Three lower bounds compared for a linear rotor in an axial field

(a) A linear rotor has H = L² + V with V = (1/4) cos θ + 4 cos²θ, in units of its rotational constant. E₀ is its lowest energy. Bound E₀ by a solvable potential, by a factorization and by Temple's inequality.
(b) As in (a), with V = 2 cos θ + 4 cos²θ.

Bounds are rounded outwards (lower ones down, upper ones up), and energy variances are rounded up. Gaps, percentages and ratios of misses come from the rounded numbers as printed.

(a) The ground state has no node, so work among functions of θ alone. Here ∇²ψ = ψ″ + ψ′ cot θ, with weight sin θ. With c = cos θ ∈ [−1, 1], V = 4c² + c/4.

Without V, level n is n(n + 1). Since
  V + 1/256 = 4c² + c/4 + 1/256 = 4(c + 1/32)² ≥ 0
min–max gives E₀ ≥ −1/256.

For real W(θ), integrating ‖ψ′ + Wψ‖² by parts gives H = A†A + U, with A = d/dθ + W and U = V + div W − W², where div W = W′ + W cot θ. As A†A ≥ 0, E₀ ≥ inf U, and a number lies under U if the difference can be written with no negative term. With W = (bc + a) sin θ, U = b²c⁴ + 2abc³ + (a² − b² + 3b + 4)c² + (−2ab + 2a + 1/4)c − a² − b, and inf U is largest near a = −0.0669 and b = −1.10. For W = (−13c/12 − 1/15) sin θ,
  div W = −13c²/4 − 2c/15 + 13/12 and W² = −169c⁴/144 − 13c³/90 + 1403c²/1200 + 13c/90 + 1/225
  U = 169c⁴/144 + 13c³/90 − 503c²/1200 − c/36 + 971/900
  U − 779/750 = (c − 2/5)²[(169/144)(c + 6/13)² + 1/720] + c²/120 ≥ 0
so E₀ ≥ 779/750 > 1.038.

Let E₁ be the next level in this sector. Without V, level n is n(n + 1). Since
  V + 1/8 = 4c² + c/4 + 1/8 = 4(c + 1/32)² + 31/256 ≥ 0
min–max gives E₁ ≥ 2 − 1/8 = 15/8. If E₁ ≥ ρ, then (H − E₀)(H − ρ) ≥ 0, so a state of mean energy η < ρ and variance σ² gives Temple's bounds η − σ²/(ρ − η) ≤ E₀ ≤ η.

For ψ = 1 − c²/2, (H − 1)ψ = −2c⁴ − c³/8 + 3c²/2 + c/4. Averaging over the normalized measure, ⟨cⁿ⁺²⟩/⟨cⁿ⟩ = (n + 1)/(n + 3) and odd moments vanish, so ⟨c²⟩ = 1/3, ⟨c⁴⟩ = 1/5, ⟨c⁶⟩ = 1/7 and ⟨c⁸⟩ = 1/9. Then
  ‖ψ‖² = ⟨c⁴/4 − c² + 1⟩ = 1/20 − 1/3 + 1 = 43/60
  (ψ, (H − 1)ψ) = ⟨c⁶ + c⁵/16 − 11c⁴/4 − c³/4 + 3c²/2 + c/4⟩ = 1/7 − 11/20 + 1/2 = 13/140
  ‖(H − 1)ψ‖² = ⟨4c⁸ + c⁷/2 − 383c⁶/64 − 11c⁵/8 + 35c⁴/16 + 3c³/4 + c²/16⟩ = 4/9 − 383/448 + 7/16 + 1/48 = 193/4032
so η = 1 + (13/140)/(43/60) = 340/301 and σ² = (193/4032)/(43/60) − (39/301)² < 0.0501. Thus E₀ ≥ 340/301 − 0.0501/(15/8 − 340/301) > 1.062.

So 1.062 ≤ E₀ ≤ 1.130, a gap of 6.0% of the zero-point energy (1.13). Numerically (uncertified) E₀ ≈ 1.1230. On the same scale the lower bounds −0.004, 1.038 and 1.062 miss it by 100%, 7.5% and 5.4%, and the upper by 0.62%. Here Temple's inequality comes 0.085/0.061 ≈ 1.4 times closer than the factorization.

(b) With c = cos θ ∈ [−1, 1], V = 4c² + 2c.

Without V, level n is n(n + 1). Since
  V + 1/4 = 4c² + 2c + 1/4 = 4(c + 1/4)² ≥ 0
min–max gives E₀ ≥ −1/4.

With W = (bc + a) sin θ, U = b²c⁴ + 2abc³ + (a² − b² + 3b + 4)c² + (−2ab + 2a + 2)c − a² − b, and inf U is largest near a = −0.521 and b = −1.06. For W = (−26c/25 − 13/25) sin θ,
  div W = −78c²/25 − 26c/25 + 26/25 and W² = −676c⁴/625 − 676c³/625 + 507c²/625 + 676c/625 + 169/625
  U = 676c⁴/625 + 676c³/625 + 43c²/625 − 76c/625 + 481/625
  U − 3/4 = (676/625)(c² + c/2 − 1/8)² + (43/625)(c + 17/172)² + 109/53750 ≥ 0
so E₀ ≥ 3/4 = 0.75.

Without V, level n is n(n + 1). Since
  V + 1/4 = 4c² + 2c + 1/4 = 4(c + 1/4)² ≥ 0
min–max gives E₁ ≥ 2 − 1/4 = 7/4.

For ψ = 1 − c/3 − c²/3, (H − 1)ψ = −4c⁴/3 − 2c³ + 5c²/3 + 5c/3 − 1/3. Averaging over the normalized measure, ⟨cⁿ⁺²⟩/⟨cⁿ⟩ = (n + 1)/(n + 3) and odd moments vanish, so ⟨c²⟩ = 1/3, ⟨c⁴⟩ = 1/5, ⟨c⁶⟩ = 1/7 and ⟨c⁸⟩ = 1/9. Then
  ‖ψ‖² = ⟨c⁴/9 + 2c³/9 − 5c²/9 − 2c/3 + 1⟩ = 1/45 − 5/27 + 1 = 113/135
  (ψ, (H − 1)ψ) = ⟨4c⁶/9 + 10c⁵/9 − 11c⁴/9 − 28c³/9 + 11c²/9 + 16c/9 − 1/3⟩ = 4/63 − 11/45 + 11/27 − 1/3 = −101/945
  ‖(H − 1)ψ‖² = ⟨16c⁸/9 + 16c⁷/3 − 4c⁶/9 − 100c⁵/9 − 3c⁴ + 62c³/9 + 5c²/3 − 10c/9 + 1/9⟩ = 16/81 − 4/63 − 3/5 + 5/9 + 1/9 = 569/2835
so η = 1 + (−101/945)/(113/135) = 690/791 and σ² = (569/2835)/(113/135) − (101/791)² < 0.224. Thus E₀ ≥ 690/791 − 0.224/(7/4 − 690/791) > 0.617.

So 0.750 ≤ E₀ ≤ 0.873, a gap of 11% of the zero-point energy (1.09). Numerically (uncertified) E₀ ≈ 0.8385. On the same scale the lower bounds −0.250, 0.750 and 0.617 miss it by 100%, 8.1% and 20%, and the upper by 3.2%. Here the factorization comes 0.2215/0.0885 ≈ 2.5 times closer than Temple's inequality.